The transverse-field Ising model on a cuboctahedron with capped squares, at Γ = 1

With Pauli matrices on 18 sites, H = C − Γ Σ Xᵢ and C = Σ J ZᵢZⱼ over 48 bonds:
J = −1 on the path 1–2–…–18, 1–6, 1–13, 1–17, 2–4, 2–6, 2–16, 2–17, 3–9, 3–16, 4–6, 4–8, 4–9, 5–7, 5–8, 6–13, 7–11, 7–12, 7–13, 8–10, 8–11, 9–15, 9–16, 10–15, 11–14, 11–15, 12–14, 13–17, 14–17, 14–18, 15–18, 16–18
Bound the lowest energy E₀.

Bounds are rounded outwards (lower ones down, upper ones up), and the values g(b) are rounded down before they are summed. Errors come from the printed bounds.

C is least, −48, in 2 configurations, such as all up. So −48 − 18×1 = −66 ≤ E₀ ≤ −48. Give each site half of its bonds' energy, of size at most ½Σ|J|. Xᵢ anticommutes with that, so E₀ ≥ −6×√(1² + 2²) − 12×√(1² + 3²) ≥ −51.364.

No off-diagonal element is positive, so E₀ ≥ min Hψ/ψ over configurations, for any ψ > 0 (Barta). Take ψ = r^(C/2) with r = 0.675. If flipping site i raises C by 2bᵢ, then Hψ/ψ = Σ g(bᵢ) with g(b) = −b/2 − 0.675ᵇ, which is at least −3.095 at b = 6, −2.208 at 4, −1.456 at 2, −1 at 0, −1.195 at −2, −2.818 at −4, −7.573 at −6. The worst configuration at each value of C:
C | configurations | down spins of the worst | Hψ/ψ
−48 | 2 | {} | 12g(6) + 6g(4) ≥ −50.388
−40 | 12 | {1} | 8g(6) + 9g(4) + g(−4) ≥ −47.45
−36 | 24 | {2} | 7g(6) + 8g(4) + 2g(2) + g(−6) ≥ −49.814
−32 | 78 | {1,3} | 5g(6) + 10g(4) + g(2) + 2g(−4) ≥ −44.647
−28 | 216 | {1,4} | 5g(6) + 7g(4) + 4g(2) + g(−4) + g(−6) ≥ −47.146
−24 | 720 | {4,7} | 4g(6) + 7g(4) + 4g(2) + g(0) + 2g(−6) ≥ −49.806
−20 | 2160 | {1,4,10} | 3g(6) + 6g(4) + 6g(2) + 2g(−4) + g(−6) ≥ −44.478
−16 | 5886 | {1,4,7} | 3g(6) + 5g(4) + 5g(2) + 2g(0) + g(−4) + 2g(−6) ≥ −47.569
−12 | 12,272 | {2,9,11} | g(6) + 6g(4) + 6g(2) + 2g(0) + 3g(−6) ≥ −49.798
−8 | 26,556 | {1,4,7,10} | 2g(6) + 3g(4) + 6g(2) + 3g(0) + 2g(−4) + 2g(−6) ≥ −45.332
−4 | 42,936 | {2,5,9,11} | g(6) + 3g(4) + 6g(2) + 4g(0) + g(−4) + 3g(−6) ≥ −47.992
0 | 62,194 | {2,9,11,13} | 2g(4) + 8g(2) + 4g(0) + 4g(−6) ≥ −50.356
4 | 57,912 | {1,4,7,10,14} | g(6) + 6g(2) + 6g(0) + 2g(−4) + 3g(−6) ≥ −46.186
8 | 38,568 | {2,5,9,11,13} | g(4) + 4g(2) + 8g(0) + g(−4) + 4g(−6) ≥ −49.142
12 | 11,456 | {2,5,9,11,13,14} | 2g(2) + 9g(0) + 2g(−2) + 3g(−4) + 2g(−6) ≥ −37.902
16 | 1152 | {1,4,7,10,14,16} | 12g(0) + 2g(−4) + 4g(−6) ≥ −47.928
So Barta's bound is E₀ ≥ −50.388.

The eigenvector certifies −49.75003 ≤ E₀ ≤ −49.75002. It has mean X ≈ 0.19, and weight ≈ 0.84 on the 2 minima of C. Optimized Barta and Rayleigh bounds, with sizes counted after symmetry, and errors from that upper end relative to the 1.75002 that it gains below −48:
  log ψ ∝ C (1 parameter, 0.2 s): −50.380 (36%) and −49.534 (12%)
  a weight per bond (2 parameters, 0.2 s): −50.059 (18%) and −49.573 (10%)
  + ZᵢZⱼ at distance 2 (6 parameters, 0.3 s): −49.842 (5.3%) and −49.720 (1.7%)
  + all ZᵢZⱼ (9 parameters, 0.3 s): −49.823 (4.2%) and −49.728 (1.3%)
  + any function of each bᵢ (15 parameters, 0.9 s): −49.75065 (0.036%) and −49.74988 (<0.01%)
Minimizing ⟨H⟩ subject only to ⟨O†O⟩ ≥ 0 needs no enumeration. It gives −49.914 (9.4%; 29 moments) with O spanned by 1 and single Paulis, −49.914 (9.4%; 77 moments, 0.1 s) with bond ZZ too and −49.7518 (0.10%; 615 moments, 5 s) with all bond strings.

The two simple lower bounds at other fields, each retuned:
Γ | anticommutation ≥ | r | Barta ≥ | E₀ ≤
0.25 | −48.22 | 0.53 | −48.19 | −48.10
3 | −72.55 | 0.8323 | −68.61 | −63.85
10 | −186.48 | 0.9482 | −183.78 | −181.35